Casimir inequalities for a spin-(3/2, ½, ½, 1, ½) Heisenberg branched chain with five sites and two pendant spins per cell

Each cell n ∈ ℤ has spins aₙ, bₙ, cₙ, dₙ and fₙ of lengths 3/2, ½, ½, 1 and ½ (ħ = 1), and

H = Σₙ [aₙ·bₙ + aₙ·cₙ + cₙ·aₙ₊₁ + cₙ·dₙ + dₙ·fₙ].

Bound the ground-state energy per cell, e, in exact rationals by adding angular momenta.

Bounds and percentage ranges are rounded outwards (lower ends down, upper ends up), but a fraction's decimal after ≈ is rounded to the nearest. The gap and percentages come from the printed bounds.

Averaged over n, let x = ⟨aₙ·bₙ⟩, y = ⟨aₙ·cₙ + cₙ·aₙ₊₁⟩/2, z = ⟨cₙ·dₙ⟩ and u = ⟨dₙ·fₙ⟩, so that e = x + 2y + z + u. A block here is two groups of spins, with one coupling inside each and one between them. The pairs in a group of total length A add up to [A(A + 1) − Σs(s + 1)]/2, and groups of lengths A ≥ B have a scalar product in [−B(A + 1), AB]. A block's lowest level, averaged over its images under the lattice's symmetries, is a linear inequality on the means, and a linear program combines these.

Single bonds give x ≥ −5/4, y ≥ −5/4, z ≥ −1 and u ≥ −1, so e ≥ −5/4 − 5/2 − 1 − 1 = −23/4 = −5.75.

Blocks of three spins:
- c₁·(a₁ + a₂) ≥ −½×(3 + 1), so y ≥ −1 (the last optimum had −5/4).
- c₁·(a₁ + d₁) ≥ −½×(5/2 + 1), so y + z ≥ −7/4 (was −9/4).
Then e = x + y + (y + z) + u ≥ −5/4 − 1 − 7/4 − 1 = −5. An optimal point is x = −5/4, y = −1, z = −3/4, u = −1.

Blocks of four spins:
- c₁·(a₁ + d₁ + a₂) ≥ −½×(4 + 1), so 2y + z ≥ −5/2 (was −11/4).
Then e = x + (2y + z) + u ≥ −5/4 − 5/2 − 1 = −19/4 = −4.75. An optimal point is x = −5/4, y = −3/4, z = −1, u = −1. Such blocks of five or six gain nothing in x, y, z and u alone.

All two-group blocks of up to six among seven consecutive spins (ordered a₁, b₁, c₁, d₁, f₁, a₂, …), with 21 unknowns, stay at −19/4.

From above, take products of blocks in which two groups at full length are coupled to their least total spin. The projection theorem gives the moments, and a bond between blocks has their product. Periods of 1 and 2 cells were searched.
- Single spins, repeated every cell: point a₁, d₁ up and b₁, c₁, f₁ down. Then x = −3/4, y = −3/4, z = −1/2 and u = −1/2, so e ≤ −13/4 = −3.25.
- Pairs, repeated every cell: couple a₁ with b₁ to total spin 1, pointing up, so that ⟨a₁·b₁⟩ = −5/4, ⟨aᶻ₁⟩ = 5/4 and ⟨bᶻ₁⟩ = −1/4; couple d₁ with f₁ to total spin ½, pointing up, so that ⟨d₁·f₁⟩ = −1, ⟨dᶻ₁⟩ = 2/3 and ⟨fᶻ₁⟩ = −1/6; point c₁ down. Then x = −5/4, y = −5/8, z = −1/3 and u = −1, so e ≤ −23/6 ≈ −3.8333.
- Up to five spins, repeated every two cells: couple d₁ with f₁ to total spin ½, pointing up, so that ⟨d₁·f₁⟩ = −1, ⟨dᶻ₁⟩ = 2/3 and ⟨fᶻ₁⟩ = −1/6; likewise d₂ with f₂, pointing up; couple a₂ + a₃ (spin 3) with b₂ + c₂ + b₃ (spin 3/2) to total spin 3/2, pointing up, so that, for example, ⟨a₂·b₂⟩ = −1, ⟨aᶻ₂⟩ = 6/5 and ⟨bᶻ₂⟩ = −3/10; point c₁ down. Then x = −1, y = (−2×3/5 − 2×1)/4 = −4/5, z = (−1/3 − 1/5)/2 = −4/15 and u = −1, so e ≤ −58/15 ≈ −3.8667.

Numerically, locally translation-invariant density matrices on 9 spins certify e ≥ −4.539 (2 s for the best cluster tried), and a matrix-product state of bond dimension 32 certifies e ≤ −4.501 (0.6 s). The gap between the rational bounds −19/4 and −58/15 is 0.883, about 20% of |e| ≈ 4.501. By the numerical bounds, the rational lower bound's own error is 23 to 29% of that gap.

The matrix-product state has x = −1.218, y = −0.872, z = −0.561 and u = −0.979 (uncertified). Its excess over −19/4 is the sum of each inequality's slack times its multiplier:

inequality | slack | multiplier | product
x ≥ −5/4 | 0.032 | 1 | 0.032
2y + z ≥ −5/2 | 0.195 | 1 | 0.195
u ≥ −1 | 0.021 | 1 | 0.021

These products, from the rounded means, add up to 0.248.